A trapped atom with Weyl spin–orbit coupling

A spin-½ particle in three continuum dimensions has H = ½p² + ½r² + ½σ·p + 0.1σ·L, with Pauli matrices σ and ħ = m = 1. Enclose E, the lowest level of total angular momentum J = 3/2.

Bounds, including intermediate ones, are rounded outwards (lower ones down, upper ones up). Relative gaps and percentages come from the printed numbers.

The oscillator states (n, ℓ) in this sector have ℓ = 1 or 2, and energy 2n + ℓ + 3/2. On them σ·L = 1 and −3. The term in σ·p joins (n, 1) to (n, 2), with the squared element 0.25(n + 5/2), and (n, 2) to (n + 1, 1), with 0.25(n + 1). The sector is a chain with energies aᵢ and bonds bᵢ from i to i + 1:
i | n, ℓ | aᵢ | bᵢ²
0 | 0, 1 | 2.6 | 0.625
1 | 0, 2 | 3.2 | 0.25
2 | 1, 1 | 4.6 | 0.875
3 | 1, 2 | 5.2 | 0.5
4 | 2, 1 | 6.6 | 1.125
5 | 2, 2 | 7.2 | 0.75
6 | 3, 1 | 8.6 | 1.375
7 | 3, 2 | 9.2 | 1

Cutting the chain gives upper bounds. For lower bounds, Cauchy–Schwarz trades each bond b of the tail for shifts −w and −b²/w of its two sites. If the tail then stays above ε, there are at most as many levels below ε as negative pivots dᵢ = aᵢ − ε − bᵢ²/dᵢ₊₁.

Keep 3 sites, with w alternating between 0.29 and 0.13 from b₂ on. Site 3 becomes 5.2 − 0.13 − 0.875/0.29 ≥ 2.0527, and site 4 becomes 6.6 − 0.29 − 0.5/0.13 ≥ 2.4638. Every two sites these rise by 1.1 and 0.077. At ε = 2.0176:
  d₂ = 2.5824 − 0.29 ≈ 2.2924
  d₁ = 1.1824 − 0.25/2.2924 ≈ 1.07334
  d₀ = 0.5824 − 0.625/1.07334 ≈ 0.00011
With no negative pivots, E ≥ 2.0176. The plain cut at ε = 2.0220 has
  d₂ = 2.578
  d₁ = 1.178 − 0.25/2.578 ≈ 1.08103
  d₀ = 0.578 − 0.625/1.08103 ≈ −0.00015
With one negative pivot, E ≤ 2.0220.

Keep 6 sites, with w alternating between 0.13 and 0.2 from b₅ on. Site 6 becomes 8.6 − 0.2 − 0.75/0.13 ≥ 2.63076923, and site 7 becomes 9.2 − 0.13 − 1.375/0.2 ≥ 2.19500000. Every two sites these rise by 0.077 and 0.75. At ε = 2.01774677:
  d₅ = 5.18225323 − 0.13 ≈ 5.05225323
  d₄ = 4.58225323 − 1.125/5.05225323 ≈ 4.359580306
  d₃ = 3.18225323 − 0.5/4.359580306 ≈ 3.06756329085
  d₂ = 2.58225323 − 0.875/3.06756329085 ≈ 2.29701054157
  d₁ = 1.18225323 − 0.25/2.29701054157 ≈ 1.073416115204
  d₀ = 0.58225323 − 0.625/1.073416115204 ≈ 0.00000000020
With no negative pivots, E ≥ 2.01774677. The plain cut at ε = 2.01774700 has
  d₅ = 5.182253
  d₄ = 4.582253 − 1.125/5.182 ≈ 4.3652
  d₃ = 3.182253 − 0.5/4.3652 ≈ 3.06771
  d₂ = 2.582253 − 0.875/3.06771 ≈ 2.297024
  d₁ = 1.182253 − 0.25/2.297024 ≈ 1.07341652
  d₀ = 0.582253 − 0.625/1.07341652 ≈ −0.000000010
With one negative pivot, E ≤ 2.01774700.

In exact arithmetic, with gaps relative to the oscillator energy 1:
sites | first w | lower | upper | relative gap | seconds
1 | 0.59 | 2.00 | 2.61 | 0.61 | 0.03
2 | 0.13 | 2.010 | 2.055 | 0.045 | 0.03
3 | 0.29 | 2.0176 | 2.0220 | 0.0044 | 0.03
4 | 0.13 | 2.01772 | 2.01792 | 2.0e-4 | 0.03
5 | 0.23 | 2.0177464 | 2.0177553 | 8.9e-6 | 0.03
6 | 0.13 | 2.01774677 | 2.01774700 | 2.3e-7 | 0.03
8 | 0.13 | 2.01774679226 | 2.01774679238 | 1.2e-10 | 0.03

The eigenstate's weights on sites 0 to 5 are about 0.63670, 0.34537, 0.01636, 0.00152, 4.0e-5 and 1.8e-6 (uncertified). Second-order perturbation theory from site 0 gives 2.6 − 0.625/0.6 ≈ 1.558, which is below the best lower bound by 46% of 1.

The lowest level at four values of J:
J | without σ·p | lower | upper
1/2 | 1.5 | 1.14057 | 1.14058
3/2 | 2.6 | 2.01774 | 2.01775
5/2 | 3.7 | 2.90149 | 2.90150
7/2 | 4.8 | 3.78941 | 3.78942
Of these, J = 1/2 is the lowest.